Counting the bound states of a Hulthén potential with exponential terms

(a) A particle in three dimensions has H = −∇² + V with V = −2/(e^r − 1) + e^(−r) (ħ²/2m = 1). How many levels E₀ < E₁ < … lie below the continuum among s states? Also enclose the highest of them.
(b) As in (a), with V = −4/(e^r − 1) + e^(−r).
(c) As in (a), with V = −6/(e^r − 1) + e^(−r).

Bounds are rounded outwards (lower ones down, upper ones up). Gaps and percentages come from the rounded numbers as printed.

(a) All levels below are those among s states. On u = rψ, with u(0) = 0, H acts as −u″ + Vu. Put z = 1 − e^(−r) ∈ (0, 1), so that z′ = 1 − z and V = −2/z + 3 − z. The continuum starts at 0, which is also the min–max value of any level that doesn't exist.

The Hulthén potential V₀ = −3/z has levels eₙ = −(3 + (n + 1)²)²/(2n + 2)² while (n + 1)² < 3, and a continuum from −3. Since
  z(V − V₀ − 3) = 1 − z² = (1 − z)(1 + z) ≥ 0
min–max gives E₁ ≥ −3 + 3 = 0. So there is at most one level among s states.

Take u = (1 − 3z/10)φ with φ = z e^(−r/5), so that u′/φ = 1/z − 9/5 + 33z/50. Averaging over the normalized φ², ⟨zⁿ⁺¹⟩/⟨zⁿ⟩ = 5(n + 3)/(5n + 17), so ⟨1/z²⟩ = 42/25, ⟨1/z⟩ = 6/5, ⟨z⟩ = 15/17, ⟨z²⟩ = 150/187 and ⟨z³⟩ = 1250/1683. Then
  norm = ⟨1 − 3z/5 + 9z²/100⟩ = 1 − 9/17 + 27/374 = 203/374
  kinetic = ⟨1/z² − 18/(5z) + 114/25 − 297z/125 + 1089z²/2500⟩ = 42/25 − 108/25 + 114/25 − 891/425 + 297/850 = 147/850
  potential = ⟨−2/z + 21/5 − 149z/50 + 87z²/100 − 9z³/100⟩ = −12/5 + 21/5 − 447/170 + 261/374 − 25/374 = −371/1870
and E₀ ≤ (147/850 − 371/1870)/(203/374) = −34/725 < −0.04689. That is below 0, so the count among s states is exactly one.

For real W(r), integrating ‖u′ + Wu‖² by parts gives H = A†A + U, with A = d/dr + W and U = V + W′ − W² (it is enough to treat u that vanish near r = 0). As A†A ≥ 0, E₀ ≥ inf U, and a number lies under U if the difference can be written with no negative term. With W = a/z + b + kz, U = −(a² + a)/z² + (−2ab + a − 2)/z − 2ak − b² + k + 3 − (2bk + k + 1)z − k²z², and inf U is largest near a = −1.00, b = 1.51 and k = −0.293. For W = −1/z + 38/25 − 3z/10,
  W′ = 1/z² − 1/z − 3/10 + 3z/10 and W² = 1/z² − 76/(25z) + 1819/625 − 114z/125 + 9z²/100
  U = 1/(25z) − 263/1250 + 53z/250 − 9z²/100
  z(U + 1/20) = 1/25 − 401z/2500 + 53z²/250 − 9z³/100 = (z − 3/5)²(1/10 − 9z/100) + (1/250)(1 − z)² ≥ 0
so E₀ ≥ −1/20 = −0.05.

So −0.05000 ≤ E₀ ≤ −0.04689, a gap of 6.6% of its binding energy. Numerically (uncertified) E₀ ≈ −0.047038. On the same scale the lower bound misses it by 6.3%, and the upper by 0.31%.

(b) Put z = 1 − e^(−r) ∈ (0, 1), so that z′ = 1 − z and V = −4/z + 5 − z.

The Hulthén potential V₀ = −4/z has levels eₙ = −(4 + (n + 1)²)²/(2n + 2)² while (n + 1)² < 4, and a continuum from −4. Since
  V − V₀ − 4 = 1 − z ≥ 0
min–max gives E₁ ≥ −4 + 4 = 0. So there is at most one level among s states.

The state u = z e^(−ar) has ⟨zⁿ⁺¹⟩/⟨zⁿ⟩ = (n + 3)/(2a + n + 3), and kinetic energy a(a + 1). So ⟨H⟩ = a(a + 1) − 4(a + 1) + 5 − 3/(2a + 3), which has a minimum near a = 1.41, and a = 3/2 gives E₀ ≤ 15/4 − 10 + 5 − 1/2 = −7/4 = −1.75. That is below 0, so the count among s states is exactly one.

With W = a/z + b, U = −(a² + a)/z² + (−2ab + a − 4)/z + 5 − b² − z, and inf U is largest near a = −0.960 and b = 2.36. For W = 47/20 − 19/(20z),
  W′ = 19/(20z²) − 19/(20z) and W² = 361/(400z²) − 893/(200z) + 2209/400
  U = 19/(400z²) − 97/(200z) − 209/400 − z
  z²(U + 2) = 19/400 − 97z/200 + 591z²/400 − z³ = (z − 1/5)²(67/64 − z) + (49/1600)(z − 3/7)² ≥ 0
so E₀ ≥ −2.

So −2.000 ≤ E₀ ≤ −1.750, a gap of 14% of its binding energy. Numerically (uncertified) E₀ ≈ −1.7585. On the same scale the lower bound misses it by 14%, and the upper by 0.48%.

(c) Put z = 1 − e^(−r) ∈ (0, 1), so that z′ = 1 − z and V = −6/z + 7 − z.

The Hulthén potential V₀ = −9/z has levels eₙ = −(9 + (n + 1)²)²/(2n + 2)² while (n + 1)² < 9, and a continuum from −9. Since
  z(V − V₀ − 9) = 3 − 2z − z² = (1 − z)(3 + z) ≥ 0
min–max gives E₂ ≥ −9 + 9 = 0. So there are at most two levels among s states.

Take φ = z e^(−r/3) and the orthogonal χ = (z − 9/11)φ. Matrix elements are taken as (g, Hh) = ∫(g′h′ + Vgh). Averaging over the normalized φ², ⟨zⁿ⁺¹⟩/⟨zⁿ⟩ = 3(n + 3)/(3n + 11), so ⟨1/z²⟩ = 20/9, ⟨1/z⟩ = 4/3, ⟨z⟩ = 9/11, ⟨z²⟩ = 54/77 and ⟨z³⟩ = 810/1309. Then
  (φ, Hφ) = ⟨1/z² − 26/(3z) + 79/9 − z⟩ = 20/9 − 104/9 + 79/9 − 9/11 = −136/99
  (φ, Hχ) = ⟨−9/(11z²) + 100/(11z) − 200/11 + 1082z/99 − z²⟩ = −20/11 + 400/33 − 200/11 + 1082/121 − 54/77 = 920/2541
  (χ, Hχ) = ⟨81/(121z²) − 1098/(121z) + 3373/121 − 11815z/363 + 1394z²/99 − z³⟩ = 180/121 − 1464/121 + 3373/121 − 35445/1331 + 8364/847 − 810/1309 = −17396/158389
  ‖χ‖² = ⟨81/121 − 18z/11 + z²⟩ = 81/121 − 162/121 + 54/77 = 27/847
The Ritz values solve (E + 136/99)(E + 17396/5049) = 846400/205821, so E₀ ≤ −1106/459 − √((5230/5049)² + 846400/205821) < −4.686 and E₁ ≤ −1106/459 + √((5230/5049)² + 846400/205821) < −0.132. That is below 0, so the count among s states is exactly two.

The Hulthén potential V₀ = −6/z has levels eₙ = −(6 + (n + 1)²)²/(2n + 2)² while (n + 1)² < 6, and a continuum from −6. Since
  V − V₀ − 6 = 1 − z ≥ 0
min–max gives E₁ ≥ −25/4 + 6 = −1/4.

So −0.250 ≤ E₁ ≤ −0.132, a gap of 86% of its binding energy. Numerically (uncertified) E₁ ≈ −0.1380. On the same scale the lower bound misses it by 81%, and the upper by 4.3%.